Density-matrix conditions for bicyclo[3.1.0]hexatriene in the Hubbard model

The molecule is C₆H₄, with the SMILES C1=CC2=CC2=C1. Its six carbons, numbered in that order, have one π orbital each, and the seven bonds are 1–2–3–4–5–6, 1–6 and 3–5. The Hamiltonian is H = −t Σ hᵢⱼ + U Σ nᵢ↑nᵢ↓, where hᵢⱼ = Σσ (c†ᵢσ cⱼσ + h.c.) hops along a bond. Here t = 1 and U = 4, so energies are in units of t.

We bound E₀, the lowest energy of this finite lattice model with six π electrons and any spin, by minimizing ⟨H⟩ under conditions that every two-electron density matrix obeys. The dual solutions are verified in interval arithmetic.

Bounds are rounded outwards (lower ones down, upper ones up, after a tiny safety margin that can shift even round values). Gaps, gains and their percentages come from the printed numbers.

The Hückel levels are −2.438, −1.139, −0.618, 0.820, 1.618 and 1.757, so six free electrons close a shell below a gap of 1.438. The best determinant found, which breaks spin symmetry with |n↑ − n↓| up to 0.75, gives E₀ ≤ −2.932 and a Lanczos vector of spin 0 over 400 determinants gives E₀ ≤ −3.811, a correlation energy of 0.879.

Averaged over spin rotations and the symmetry (2↔6, 3↔5), the one- and two-electron density matrices have 204 distinct entries, which fix ⟨H⟩ and are tied by ⟨Σnᵢ⟩ = 6 and ⟨c†c(Σnᵢ − 6)⟩ = 0. Condition D asks for ⟨A†A⟩ ≥ 0 for every combination A of products cc, which gives blocks of 21 singlet and 15 triplet pairs. Alone, it lets all 15 electron pairs take the ground state of two electrons with the one-body terms divided by 5. That energy is at least −0.8220 for a singlet and −0.7154 for a triplet, so E₀ ≥ 15×(−0.8220) = −12.3300. This puts 5.09 electrons in one orbital.

Q does the same for c†c†, and G for c†c less a constant, with 36 charge and 36 spin operators. T1 and T2 ask for ⟨A†A + AA†⟩ ≥ 0 with A made of ccc or of c†cc, in which three-electron terms cancel; T2 has 216 spin-½ and 90 spin-3/2 operators. Symmetry splits the blocks further.

conditions | largest block | seconds | E₀ ≥ | gap/correlation energy
DQ | 13 | 0.1 | −5.115 | 148%
DG | 20 | 0.3 | −4.146 | 38%
DQG | 20 | 0.3 | −4.068 | 29%
DQG + T1 | 36 | 0.6 | −3.891 | 9.1%
DQG + T2 terms within a bond | 25 | 0.4 | −4.066 | 29%
DQG + T2 terms on any two atoms | 52 | 0.6 | −3.957 | 17%
DQG + T1 + T2 | 112 | 3.0 | −3.850 | 4.4%

The optima found violate the missing conditions by these lowest eigenvalues, for A with a unit vector of coefficients over distinct products of spin orbitals.

optimum | Q (singlet, triplet) | G (charge, spin) | T1 (spin ½, 3/2) | T2 (spin ½, 3/2)
D | −1.8, −1.8 | −2.8, −10 | −1.9, −1.9 | −10, −10
DQ | imposed | −0.42, −0.42 | −0.15, −0.079 | −0.51, −0.43
DG | −0.068, −0.0085 | imposed | −0.090, −0.036 | −0.099, −0.051
DQG | imposed | imposed | −0.046, −0.032 | −0.057, −0.045
DQG + T1 | imposed | imposed | imposed | −0.0097, −0.0070

A most violated T2 operator at the DQG optimum has 2%, 39% and 59% of its weight on one, two and three atoms. Of the 0.218 that T1 and T2 gain together, T1 alone brings 81% and T2 within bonds 1%. Taking one block out of DQG lowers its unrounded bound by 0.218 for G's spin block, 0.126 for G's charge block, 0.071 for Q's singlets and 0.062 for D's singlets, and by under 0.001 for D's triplets or Q's triplets. Some of the uncertified optimal moments compare with the symmetry-averaged trial state's as follows.

moment | DQ | DQG | all five | trial state
⟨n₁⟩ | 1.010 | 1.014 | 1.011 | 1.010
⟨n₂⟩ | 1.048 | 1.054 | 1.052 | 1.053
⟨n₃⟩ | 0.984 | 0.981 | 0.986 | 0.988
⟨n₄⟩ | 0.926 | 0.916 | 0.913 | 0.908
⟨n₁↑n₁↓⟩ | 0.079 | 0.109 | 0.116 | 0.118
⟨n₂↑n₂↓⟩ | 0.100 | 0.135 | 0.141 | 0.146
⟨n₃↑n₃↓⟩ | 0.067 | 0.098 | 0.113 | 0.117
⟨n₄↑n₄↓⟩ | 0.042 | 0.064 | 0.073 | 0.075
⟨h₁₂⟩ | 1.104 | 1.038 | 1.039 | 1.046
⟨h₂₃⟩ | 1.124 | 1.058 | 1.080 | 1.093
⟨h₃₄⟩ | 1.096 | 1.009 | 1.030 | 1.050
⟨h₃₅⟩ | 0.283 | 0.413 | 0.341 | 0.305
⟨S₁·S₂⟩ | −0.522 | −0.323 | −0.308 | −0.308
⟨S₂·S₃⟩ | −0.556 | −0.319 | −0.323 | −0.324
⟨S₃·S₄⟩ | −0.517 | −0.304 | −0.293 | −0.300
⟨S₃·S₅⟩ | 0.023 | 0.007 | 0.043 | 0.068
natural occupation 2 | 1.842 | 1.747 | 1.742 | 1.767
natural occupation 3 | 1.842 | 1.727 | 1.737 | 1.747
natural occupation 4 | 0.158 | 0.283 | 0.276 | 0.253
natural occupation 5 | 0.158 | 0.215 | 0.222 | 0.219

As U varies, the first three rungs give these lower bounds.

U | best determinant | trial spin | E₀ ≤ | DQ | DG | DQG | last gap/correlation energy
−4 | −15.131 | 0 | −16.095 | −60.001 | −16.335 | −16.298 | 21%
1 | −6.848 | 0 | −6.936 | −7.141 | −6.960 | −6.955 | 22%
2 | −5.316 | 0 | −5.679 | −6.272 | −5.781 | −5.758 | 22%
4 | −2.932 | 0 | −3.811 | −5.115 | −4.146 | −4.068 | 29%
8 | −1.491 | 0 | −2.094 | −3.824 | −2.568 | −2.470 | 62%
16 | −0.748 | 0 | −1.078 | −2.616 | −1.423 | −1.370 | 88%